Bounds on the magnetization curve of the spin-1/2 Heisenberg antiferromagnet on a modulated square lattice, J = (1, 3/4)

Spins 1/2 sit on an infinite square lattice with a periodic pattern of couplings. Its 2D cell has four sites (A, B1, B2, C), and B1(0,−1) is B1 shifted by (0,−1) cells. Each cell's eight bonds form two symmetry classes:
class 1, J₁ = 1: A–B1, A–B1(0,−1), A–B2, A–B2(1,0) (making a connected net)
class 2, J₂ = 3/4: B1–C, B1–C(1,0), B2–C, B2–C(0,−1) (making a connected net)
H = Σ J Sᵢ·Sⱼ − h Σ Sᶻᵢ counts each bond once, with ħ = 1. Bound the ground-state energy per site e at every h ≥ 0, and the field h* at which all spins become polarized.

Decimal bounds and ranges are rounded outwards (lower ends down, upper ends up). Gaps and the trial energy's size come from the rounded bounds.

Let c₁, c₂ be the mean of ⟨S·S⟩ over each class, and m that of ⟨Sᶻ⟩, which by site letter is m = (1/4)m(A) + (1/2)m(B) + (1/4)m(C). Then e = c₁ + (3/4)c₂ − hm. A piece with total spin T has Tᶻ ≤ T, so any rising line under its levels, plotted against T, is an operator inequality in Tᶻ. Averaged over the piece's symmetry copies, it holds for these means in any state. S₁, S₂, … are a piece's spins as listed, and a sum of spins shares its letter with its quantum number.

The bond A–B1 has levels −3/4, 1/4 at T = 0, 1, so c₁ ≥ max[−3/4, m(A) + m(B) − 3/4].
The bond B1–C likewise gives c₂ ≥ max[−3/4, m(B) + m(C) − 3/4].
(a) On the square {A, C, B1, B2} (opposite corners first), K = S₁+S₂, L = S₃+S₄ and T = K+L give K·L = (1/2)T(T+1) − (1/2)L(L+1) − (1/2)K(K+1). Its lowest level for each T is −2, −1, 1 at T = 0, 1, 2, and Tᶻ averages to m(A) + 2m(B) + m(C). So
  2c₁ + 2c₂ ≥ max[−2, m(A) + 2m(B) + m(C) − 2, 2m(A) + 4m(B) + 2m(C) − 3].
(b) On the four-arm star {A, B1, B2, B1(0,−1), B2(1,0)}, K = S₂+S₃+S₄+S₅ and T = S₁+K give S₁·K = (1/2)T(T+1) − (1/2)K(K+1) − 3/8. Its lowest level for each T is −1, −3/2, 1 at T = 1/2, 3/2, 5/2, and Tᶻ averages to m(A) + 4m(B). So
  4c₁ ≥ max[−3/2, (5/2)m(A) + 10m(B) − 21/4].
(c) The four-arm star {C, B1, B2, B1(−1,0), B2(0,1)} has the levels of (b), and Tᶻ averages to 4m(B) + m(C). So
  4c₂ ≥ max[−3/2, 10m(B) + (5/2)m(C) − 21/4].

Minimizing e under these, with c₁ ≤ 1/4, c₂ ≤ 1/4, |m(A)| ≤ 1/2, |m(B)| ≤ 1/2 and |m(C)| ≤ 1/2, gives a broken line:
h | optimal c₁, c₂ | optimal m(A), m(B), m(C) | e ≥
0 to 3/2 | −3/8, −3/8 | 1/4, −1/8, 1/2 | −21/32 − (1/8)h
3/2 to 3 | −3/8, −1/8 | 1/4, 1/8, 1/2 | −15/32 − (1/4)h
3 to 23/6 | −3/8, 1/8 | 0, 3/8, 1/2 | −9/32 − (5/16)h
above 23/6 | 1/4, 1/4 | 1/2, 1/2, 1/2 | 7/16 − (1/2)h
As e is concave in h, and its slope is at least −1/2, only the corners need proof, each by a positive combination of the inequalities:
  h = 0: e = c₁ + (3/4)c₂ ≥ −3/8 − 9/32 = −21/32
  h = 3/2: e = (3/8)(2c₁ + 2c₂ − m(A) − 2m(B) − m(C)) + (1/4)c₁ ≥ −3/4 − 3/32 = −27/32
  h = 3: e = (3/4)(c₁ − m(A) − m(B)) + (3/4)(c₂ − m(B) − m(C)) + (1/4)c₁ ≥ −9/16 − 9/16 − 3/32 = −39/32
  h = 23/6: e = (5/24)(−m(C)) + (8/9)(c₁ − m(A) − m(B)) + (3/4)(c₂ − m(B) − m(C)) + (1/72)(8c₁ − 5m(A) − 20m(B)) ≥ −5/48 − 2/3 − 9/16 − 7/48 = −71/48

Trial states give upper bounds. In the cone state the spins have azimuth 0° at A, 180° at B1, 180° at B2, 0° at C in every cell, and one polar angle θ. So e ≤ −(7/16) sin²θ + (7/16) cos²θ − (1/2)h cos θ, which is least at cos θ = (2/7)h, up to 1.
State 1 has A and C down and the rest up: c₁ = −1/4, c₂ = −1/4 and m = 0, so e ≤ −7/16.
State 2 has all spins up: c₁ = 1/4, c₂ = 1/4 and m = 1/2, so e ≤ 7/16 − (1/2)h.

The pieces are added one at a time below. Gaps are relative to 0.437, the size of the trial energy at h = 0. The last column is what the inequalities allow once e is at most the trial energy, before that is rounded.
h | e ≥ from bonds | with (a) | with (b) | with (c) | e ≤ | gap | m over its saturated value
0 | −1.313 | −0.938 | −0.844 | −0.657 | −0.437 (state 1) | 50% | ≤ 0.53
1 | −1.313 | −0.938 | −0.844 | −0.782 | −0.508 (cone) | 63% | ≤ 0.69
2 | −1.313 | −1.063 | −0.969 | −0.969 | −0.723 (cone) | 56% | 0.06 to 0.83
3 | −1.313 | −1.313 | −1.219 | −1.219 | −1.080 (cone) | 32% | 0.31 to 0.96

Above h = 23/6 the lower bound equals the polarized state's energy, so h* ≤ 23/6. The cone is lower than that state up to h = 7/2. Small tilts εu, with u = 5, −4, −4, 3 on A, B1, B2, C, do better. As Σ(uᵢ − uⱼ)² is 324 and 196 by class, they change a cell's energy by ε²/2 times hΣSᵢuᵢ² − ΣJSᵢSⱼ(uᵢ − uⱼ)² = 33h − 471/4, which is negative for h < 157/44. So 3.568 ≤ h* ≤ 3.834.